Quenched free energy of a disordered frustrated Ising chain

Ising spins ± sit on an infinite chain. A step adds a spin, with weight x if it equals the last one, times y if it differs from the one before that. Steps are independently of type A with (x, y) = (6, 3) or B with (x, y) = (3, 1), with probabilities 4/5 and 1/5. Bound γ = lim ⟨ln Z⟩/N = −βf per step.

Bounds are rounded outwards (lower ones down, upper ones up), as are the least and greatest ratios below. Gaps come from the printed numbers.

The state is the last two spins, equal or not. From the old state (row) to the new (column), the transfer matrices are A = [6 3; 18 1] and B = [3 1; 3 1].

By Jensen, averaging Z itself bounds γ from above: (4/5)A + (1/5)B = [27 13; 75 5]/5 has the characteristic polynomial 5λ² − 32λ − 168 and top eigenvalue (16 + 2√274)/5 ≈ 9.8212, so γ ≤ 2.2846. Multiplying each type's matrix by some c > 0 only adds ⟨ln c⟩ to γ, but can improve this annealed bound (Morita). Annealing shifts the types' frequencies to 0.917 and 0.083, and c = (1, 3) counters that. It gives [33 15; 81 7]/5, with eigenvalue (20 + 2√346)/5 ≈ 11.4404, and subtracting (1/5) ln 3 leaves γ ≤ 2.2175. Such weights on runs of 2, 3 and 4 steps give 2.2169862, 2.2169857 and 2.2169857. From below, ln Z is convex in the entries' logarithms, so each entry may be replaced by its geometric mean: [5.2233 2.4082; 12.579 1] has eigenvalue 9.0067, and γ ≥ 2.1979.

End the product of matrices with the column e = (2, 3), which doesn't change γ. A step M after the k steps W multiplies Z by a weighted mean of the ratios of WMe's components to We's, whatever came earlier. So the mean logarithms of the least and greatest ratio bound γ.
k = 0: Ae = (21, 39): 21/2 to 13; Be = (9, 9): 3 to 9/2. So (4/5) ln(21/2) + (1/5) ln 3 ≤ γ ≤ (4/5) ln 13 + (1/5) ln(9/2), or 2.100 ≤ γ ≤ 2.353.
k = 1: AAe = (243, 417): 139/13 to 81/7; ABe = (81, 171): 27/7 to 57/13; BAe = (102, 102): 34/3; BBe = (36, 36): 4. So (16/25) ln(139/13) + (4/25) ln(27/7) + (4/25) ln(34/3) + (1/25) ln 4 ≤ γ ≤ (16/25) ln(81/7) + (4/25) ln(57/13) + (4/25) ln(34/3) + (1/25) ln 4, or 2.176 ≤ γ ≤ 2.248.
k = 2: AAAe = (2709, 4791): 301/27 to 11.490; AABe = (999, 1629): 543/139 to 37/9; ABAe = (918, 1938): 34/3; ABBe = (324, 684): 4; BAAe = (1146, 1146): 191/17; BABe = (414, 414): 69/17; BBAe = (408, 408): 34/3; BBBe = (144, 144): 4. The unrounded ratios give 2.207 ≤ γ ≤ 2.230.
k = 3: AAAAe = (30627, 53553): 11.177 to 11.306; AAABe = (10881, 19611): 4.016 to 4.094; AABAe = (11322, 18462): 34/3; AABBe = (3996, 6516): 4; ABAAe = (10314, 21774): 191/17; ABABe = (3726, 7866): 69/17; ABBAe = (3672, 7752): 34/3; ABBBe = (1296, 2736): 4; BAAAe = (12918, 12918): 11.272 to 11.273; BAABe = (4626, 4626): 771/191; BABAe = (4692, 4692): 34/3; BABBe = (1656, 1656): 4; BBAAe = (4584, 4584): 191/17; BBABe = (1656, 1656): 69/17; BBBAe = (1632, 1632): 34/3; BBBBe = (576, 576): 4. The unrounded ratios give 2.2132 ≤ γ ≤ 2.2199.

Gaps are relative to the plain annealed bound's excess over the last row's midpoint, 0.0676.
k | sequences | γ ≥ | γ ≤ | gap | time
3 | 16 | 2.2132 | 2.2199 | 9.9% | <0.01 s
4 | 32 | 2.2161 | 2.2182 | 3.1% | <0.01 s
5 | 64 | 2.21664 | 2.21725 | 0.90% | <0.01 s
6 | 128 | 2.21690 | 2.21709 | 0.28% | <0.01 s
7 | 256 | 2.216954 | 2.217010 | 0.083% | <0.01 s
8 | 512 | 2.216978 | 2.216996 | 0.027% | <0.01 s
10 | 2,048 | 2.2169849 | 2.2169866 | 0.0025% | <0.01 s
12 | 8,192 | 2.21698556 | 2.21698572 | 0.00024% | 0.02 s

The periodic chain AABAA = [43956 13098; 71676 21358] grows at 2.2174 per step, above γ. Long pure stretches, with eigenvalues (7 + √241)/2 and 4, give 2.2144, below γ.